Moment bounds for a ligand-centred triangle of ions of spin 3/2, 1/2 and 1/2, with a hole

The cluster has seven orbitals and eight electrons, with model parameters in eV:
- ion A: orbitals d₁, d₂ and d₃ at ε = −3.8; U = 4, J = 0.8
- ions B and C: orbital d₁ at ε = 1; U = 4
- ligand L: orbitals x and y at ε = −6; U = 3, J = 0.6
Each atom has Σ εᵢnᵢ + U Σ nᵢ↑nᵢ↓, plus Kanamori's (U − 5J/2)nᵢnⱼ − 2J Sᵢ·Sⱼ + J(c†ᵢ↑c†ᵢ↓cⱼ↓cⱼ↑ + h.c.) for each pair of its orbitals. The hopping −t Σσ (c†ᵢσ cⱼσ + h.c.) has t = 0.6 for A(d₁)–L(x); t = −0.3 for B(d₁)–L(x) and C(d₁)–L(x); t = 0.52 for B(d₁)–L(y); t = −0.52 for C(d₁)–L(y).

E(S) is this finite model's lowest energy with total spin S, measured from −17.6 eV, the rounded minimum without hopping. Do high-degree operators on single atoms or bilinears between atoms give the better lower bound?

Bounds are rounded outwards (lower ones down, upper ones up). Gaps and percentages come from the printed numbers, and those marked ≤ are rounded up.

Writing n(s) for n electrons with spin s, the interacting atoms have these lowest energies at and near their fillings:
- A: 2(0) at −4.4; 2(1) at −6; 3(1/2) at −4.2; 3(3/2) at −6.6; 4(0) at 0; 4(1) at −1.6
- B and C: 0(0) at 0; 1(1/2) at 1; 2(0) at 6
- L: 2(0) at −9.6; 2(1) at −10.8; 3(1/2) at −12; 4(0) at −12

Without hopping, a lowest state has 3(3/2) on A, 0(0) on B, 1(1/2) on C and 4(0) on L, at −6.6 + 1 − 12. With it, numerical eigenvectors give E(0) ≤ 0.3700, E(1) ≤ −0.7361, E(2) ≤ −0.7235 and E(3) ≤ 0.9140. For certified lower bounds we minimize ⟨H⟩ over symmetric moments that make ⟨X†Y⟩ positive semidefinite for X and Y in one list for the whole cluster, in a state annihilated by Σnᵢ − 8, by the total Sᶻ − S and S⁺, and by operators that lead to an impossible sector. The list always has 1, c, c† and the bilinears within each atom.

One route adds the bilinears between atoms, which gives the D, Q and G conditions. The other makes each interacting atom's density matrix positive, and adds the spin-½ parts of its cubic operators c†cc and quintic ones c†c†ccc, with adjoints, in which just one orbital, a hopping one, appears an odd number of times. For example, with A's orbitals numbered in order, the commutator of c₁↑ with that atom's energy is −3.8c₁↑ + 4n₁↓c₁↑ + 1.6n₂↑c₁↑ + 2.4n₂↓c₁↑ − 0.8S⁻₂c₁↓ + 0.8c†₁↓c₂↓c₂↑ + 1.6n₃↑c₁↑ + 2.4n₃↓c₁↑ − 0.8S⁻₃c₁↓ + 0.8c†₁↓c₃↓c₃↑. Spin dressing adds Sᶻc↑ + S⁻c↓, with an ion's spin and another atom's hopping electron.

constraints | moments for each S | seconds | E(1) ≥ | E(2) ≥ | gap/|E(1)|
atomic density matrices | 214, 214 | 0.4 | −1.398 | −1.070 | 90%
those + cubic | 424, 424 | 1.3 | −0.900 | −0.7523 | 22%
those + cubic + quintic | 1008, 1008 | 6.1 | −0.897 | −0.7511 | 22%
DQG | 583, 583 | 2.3 | −0.7444 | −0.7236 | 1.1%
DQG + atomic density matrices | 628, 628 | 4.5 | −0.7444 | −0.7236 | 1.1%
both routes | 1326, 1326 | 14 | −0.7430 | −0.7236 | 0.94%
both + spin dressing | 2063, 2063 | 43 | −0.7404 | −0.7236 | 0.58%

For the triplet, which hopping takes down to −0.736 eV, the atomic route leaves 19 times the gap that DQG does. The trial states put the quintet 12.6 meV above the triplet, and the table proves at least 12.5 meV. These are some uncertified optimal moments for S = 1, each rounded on its own, where a hop is Σσ (c†c + h.c.).

mean of | first row | with cubic | DQG | last row | trial state, symmetrized
electrons in A(d₁) | 1.000 | 1.010 | 1.008 | 1.008 | 1.008
electrons in A(d₂) | 1.000 | 1.000 | 1.000 | 1.000 | 1.000
electrons in B(d₁) | 0.894 | 0.682 | 0.655 | 0.653 | 0.651
electrons in C(d₁) | 0.894 | 0.682 | 0.655 | 0.653 | 0.651
electrons in L(x) | 1.650 | 1.905 | 1.941 | 1.941 | 1.943
electrons in L(y) | 1.562 | 1.721 | 1.741 | 1.745 | 1.748
spin squared on A | 3.720 | 3.713 | 3.717 | 3.718 | 3.720
spin squared on B | 0.670 | 0.499 | 0.480 | 0.478 | 0.477
spin squared on C | 0.670 | 0.499 | 0.480 | 0.478 | 0.477
hop A(d₁)–L(x) | 1.089 | 0.392 | 0.265 | 0.260 | 0.255
hop B(d₁)–L(x) | −0.566 | −0.326 | −0.246 | −0.248 | −0.246
hop B(d₁)–L(y) | 1.169 | 0.948 | 0.853 | 0.848 | 0.843
hop C(d₁)–L(x) | −0.566 | −0.326 | −0.246 | −0.248 | −0.246
spin product of A and B | −0.617 | −0.674 | −0.636 | −0.637 | −0.637

Scaling every hopping changes the comparison as follows.

S | factor | E(S) ≤ | with cubic | gap | DQG | gap
1 | 0.25 | −0.06270 | −0.0765 | 22% | −0.06282 | 0.19%
1 | 0.5 | −0.2280 | −0.2798 | 23% | −0.2294 | 0.61%
1 | 2 | −2.1309 | −2.513 | 18% | −2.1546 | 1.1%
1 | 4 | −5.8995 | −6.461 | 9.5% | −5.9340 | 0.58%
2 | 0.25 | −0.062577 | −0.06309 | 0.82% | −0.062579 | ≤0.01%
2 | 0.5 | −0.22656 | −0.2317 | 2.3% | −0.22657 | ≤0.01%
2 | 2 | −2.04465 | −2.1309 | 4.2% | −2.04469 | ≤0.01%
2 | 4 | −5.34815 | −5.494 | 2.7% | −5.34825 | ≤0.01%